Sturmian bounds for Be₂HeH₄¹³⁺ as a piece of the triangular lattice

Nuclei 1–7, of charges 4, 4, 1, 1, 1, 1, 2, are fixed in the xy plane at (0,0), (0,4), (1,1), (1,3), (3,1), (3,3) and (4,2), with x in units of 0.3 and y in units of 0.3√3. An electron in ℝ³, at distances r₁, …, r₇ from them, has H = −½Δ − 4/r₁ − 4/r₂ − 1/r₃ − 1/r₄ − 1/r₅ − 1/r₆ − 2/r₇ in atomic units. We enclose its ground energy E.

Bounds are rounded outwards (lower ones down, upper ones up), and the ratios Mv/v up for E's lower bound and down for its upper one. Gaps and percentages of −E come from the printed bounds.

The point group C₂v makes the sites within {1,2}, {3,4} and {5,6} equivalent. The table gives the distances Rᵢⱼ, the potential of the other charges Zⱼ, and ⟨H⟩ (rounded up) in each nucleus's own 1s orbital. Distances, overlaps and matrices are shown rounded, but used unrounded.
site | to 1 | to 2 | to 3 | to 4 | to 5 | to 6 | to 7 | Σ Zⱼ/Rᵢⱼ | 1s energy
1 | 0 | 2.08 | 0.6 | 1.59 | 1.04 | 1.8 | 1.59 | 7.00 | −14.9
3 | 0.6 | 1.59 | 0 | 1.04 | 0.6 | 1.2 | 1.04 | 14.6 | −9.88
5 | 1.04 | 1.8 | 0.6 | 1.2 | 0 | 1.04 | 0.6 | 12.9 | −9.39
7 | 1.59 | 1.59 | 1.04 | 1.04 | 0.6 | 0.6 | 0 | 10.3 | −11.5
Site 1 gives E ≤ −14.9, and merging all 14 units of charge gives E ≥ −98.

In the inner product of −½Δ + k²/2, k/rᵢ = Σₙ Pᵢₙ/n, where Pᵢₙ projects on the n² Sturmians of shell n about site i (hydrogen orbitals, all with exponent k). So H ≥ −k²/2 exactly when K = Σ ZᵢPᵢₙ/n is at most k (Birman–Schwinger). Past shell N, replacing 1/n by 1/(N+1) raises K and gives a lower bound on E, while replacing it by 0 gives an upper bound. As Σₙ Pᵢₙ = 1, either leaves a finite matrix.

For N = 1, K ≤ 7 + ½Σ ZᵢPᵢ₁, and that sum's nonzero eigenvalues are those of Mᵢⱼ = S(Rᵢⱼ)Zⱼ, with the overlap S(R) = (1+kR)e^(−kR). For a positive v, the top one lies between the least and greatest (Mv)ᵢ/vᵢ (Collatz–Wielandt). At k = 9.1, S(0.6) = 0.027, S(1.04) = 0.00082 and the rest are under 0.0005. Here are M, with its columns summed over equivalent sites, and a v:
M | 1,2 | 3,4 | 5,6 | 7 | v | Mv/v
1 | 4.000 | 0.027 | 0.001 | <0.001 | 1 | 4.029
3 | 0.110 | 1.001 | 0.028 | 0.002 | 1 | 1.141
5 | 0.003 | 0.028 | 1.001 | 0.055 | 1 | 1.087
7 | <0.001 | 0.002 | 0.055 | 2 | 1 | 2.057
So K ≤ 7 + 4.029/2 ≤ 9.1, and E ≥ −41.405.
For the upper bound, K ≥ Σ ZᵢPᵢ₁. At k = 4.1, S(0.6) = 0.296, S(1.04) = 0.074, S(1.2) = 0.043, S(1.59) = 0.011, S(1.8) = 0.0052 and S(2.08) = 0.0019. Here are M, with its columns summed over equivalent sites, and a v:
M | 1,2 | 3,4 | 5,6 | 7 | v | Mv/v
1 | 4.008 | 0.307 | 0.079 | 0.022 | 3 | 4.109
3 | 1.227 | 1.074 | 0.339 | 0.148 | 1 | 4.755
5 | 0.318 | 0.339 | 1.074 | 0.591 | 0 | –
7 | 0.090 | 0.148 | 0.591 | 2 | 0 | –
So K reaches 4.109 ≥ 4.1, and E ≤ −8.405.

More shells, with k tuned, give these bounds in interval arithmetic. Only functions invariant under C₂v are needed, as the ground state is positive.
N | functions | tail 14/(N+1) | lower | upper | gap/(−E) | time
1 | 4 | 7 | −40.6 | −8.5 | 211% | 30 ms
2 | 15 | 14/3 | −27.1 | −9.7 | 114% | 30 ms
3 | 37 | 7/2 | −21.6 | −11.2 | 68% | 40 ms
4 | 73 | 14/5 | −18.9 | −12.6 | 41% | 60 ms
6 | 202 | 2 | −16.6 | −14.1 | 16% | 0.1 s
8 | 430 | 14/9 | −15.9 | −14.7 | 7.9% | 0.2 s
12 | 1295 | 14/13 | −15.52 | −15.15 | 2.4% | 2.4 s
14 | 1988 | 14/15 | −15.47 | −15.22 | 1.6% | 8.4 s
From N = 8 to 14 the gap falls like N^−2.8. The upper bound passes site 1's −14.9 by N = 12. An uncertified Ritz calculation in 382 Gaussians gives −15.37.

A cut only misprices the weight beyond it. Here, uncertified, are the N = 14 trial state's weights ⟨Pᵢₙ⟩ in percent, the Gaussians' ⟨1/rᵢ⟩ = −∂E/∂Zᵢ, and the same derivative of the N = 2 lower bound.
site | n=1 | 2 | 3 | 4 | 5 | 6 | 7 | n>7 | ⟨1/rᵢ⟩ | at N=2
1 | 37.9 | 8.4 | 3.4 | 3.0 | 4.8 | 8.3 | 9.8 | 24.4 | 2.04 | 4.84
3 | 10.6 | 19.2 | 16.9 | 10.8 | 11.9 | 11.1 | 4.8 | 14.7 | 1.34 | 2.48
5 | 2.0 | 7.3 | 15.2 | 17.2 | 14.2 | 14.0 | 8.1 | 22.0 | 0.891 | 2.42
7 | 1.0 | 3.0 | 7.6 | 14.3 | 19.7 | 19.2 | 11.0 | 24.2 | 0.740 | 2.42
So ⟨−½Δ⟩ ≈ −15.37 + 8×2.04 + 2×1.34 + 2×0.891 + 2×0.740 ≈ 6.9. Cutting only some sites from 8 shells to 2 drops the lower bound from −15.85 to −20.02 for {1,2} (27% of −E), −17.53 for {7} (11%), −17.31 for {5,6} (9.6%) and −16.90 for {3,4} (6.9%).